13 repelling beads joined by 18 springs

Classical beads a to m move in three dimensions. Each of the springs ab, bc, bg, bj, cd, ck, de, dh, ef, ej, em, fg, fk, gh, hi, hl, ij, ik has the energy r²/2, and each of the 78 pairs of beads adds 1/r, r being their distance. Springs can cross. Enclose the lowest energy E₀.

Bounds are rounded outwards (lower ones down, upper ones up), the best c down, and energies in other dimensions up. Unless stated otherwise, gaps come from the printed bounds.

For any w > 0, 1/r ≥ m(w) − wr²/2 with m = (3/2)w^(1/3), and equality at w = 1/r³. Giving each pair a weight w leaves Σ m(w) plus a quadratic form in the positions, with the matrix Ω = L − L(w), where L is the springs' graph Laplacian and L(w) that of the weights. So Ω ⪰ 0 proves E₀ ≥ Σ m(w).

Equal weights. The degrees are 1, 4, 3, 3, 4, 3, 3, 4, 3, 3, 3, 1, 1, and det(λ − L) = λ(λ − 1)(λ − 2)²(λ − 5)(λ² − 8λ + 13)(λ³ − 9λ² + 21λ − 10)². Its lowest nonzero root, 0.6385, must cover the eigenvalue 13w of L(w), so w = 0.04911 (rounded down) and E₀ ≥ 42.84.

Paths. There are 18, 39, 18, 3 pairs at graph distances D = 1, 2, 3, 4. Try w = c/D³. By Cauchy–Schwarz a pair's r² is at most D times the sum of r² along a shortest path, so it loads each spring there by c/D², shared equally among such paths. The loads, divided by c, are
bg bj de dh ej gh: 1 + 5/4 + 3/9 + 1/16 = 2.6458
ab em hl: 1 + 3/4 + 6/9 + 2/16 = 2.5417
bc ef hi: 1 + 5/4 + 2/9 = 2.4722
cd fg ij: 1 + 4/4 + 3/9 = 2.3333
ck fk ik: 1 + 4/4 + 1/9 = 2.1111
Loads up to 1 keep Ω ⪰ 0, so c ≈ 0.3780. The unrounded c gives m ≈ 1.084519, 0.542259, 0.361506, 0.271130 and E₀ ≥ 47.98. Testing Ω directly allows c = 0.4769, for 51.85.

Free weights. E is convex in the Gram matrix of the beads, so its minimum in 12 dimensions is easy to find, and its unrounded distances give the best w, here rounded down.
pairs | D | r | w | m | r in 3D
ab em hl | 1 | 1.421 | 0.348 | 1.0551 | 1.40
bc ef hi | 1 | 1.432 | 0.34 | 1.0469 | 1.29
bg bj de dh ej gh | 1 | 1.482 | 0.307 | 1.0119 | 1.35
cd fg ij | 1 | 1.418 | 0.35 | 1.0571 | 1.97
ck fk ik | 1 | 1.338 | 0.417 | 1.1206 | 1.20
ac fm il | 2 | 2.613 | 0.056 | 0.5739 | 2.54
ag aj dl dm gl jm | 2 | 2.679 | 0.052 | 0.5599 | 2.62
bd eg hj | 2 | 2.184 | 0.096 | 0.6868 | 2.37
be bh eh | 2 | 2.393 | 0.073 | 0.6269 | 2.70
bf bi ce ch ei fh | 2 | 2.120 | 0.104 | 0.7054 | 2.35
bk ek hk | 2 | 2.085 | 0.11 | 0.7187 | 2.49
cf ci fi | 2 | 1.875 | 0.151 | 0.7988 | 1.43
cg cj df di fj gi | 2 | 1.813 | 0.167 | 0.8260 | 1.38
dg dj gj | 2 | 1.853 | 0.157 | 0.8092 | 1.40
dk gk jk | 2 | 1.863 | 0.154 | 0.8040 | 2.14
ad gm jl | 3 | 3.512 | 0.023 | 0.4266 | 3.73
ae ah bl bm el hm | 3 | 3.666 | 0.0203 | 0.4092 | 3.94
af ai cl cm fl im | 3 | 3.417 | 0.025 | 0.4386 | 3.69
ak kl km | 3 | 3.361 | 0.0263 | 0.4461 | 3.73
al am lm | 4 | 4.772 | 0.0092 | 0.3143 | 5.03
Ω has the diagonal 0.334, 2.097, 0.943, 1.011, 2.097, 0.943, 1.011, 2.097, 0.943, 1.011, 0.878, 0.334, 0.334, and exact elimination finds only the positive pivots 0.334, 0.823, 0.565, 0.431, 1.35, 0.402, 0.02, 0.664, 0.04, 0.007, 0.003, 0.0008. So E₀ ≥ 55.16. Weights of 14 digits (0.01 s) give 55.20, and with the best of 150 descents in 3D,
55.20 ≤ E₀ ≤ 56.83.

Relative to the upper bound, the gap is 25% with equal weights, 16% with paths, 8.8% with the best c and 2.9% with free weights. The relaxed optimum spans 5 dimensions (numerically), with Σx² = 15.3, 15.3, 3.99, 2.38, 2.38 along its principal axes. The trial has Σx² = 18.3, 18.3, 6.52. Of the gap, from unrounded values, 9.1% is the quadratic form Ω, and the tangents lose 90.9%, led by the rows of cd (24.3%), cg (21.7%) and dg (11.1%). The best energies found in 1D (79.42) and in 2D (59.44) obey the same bound.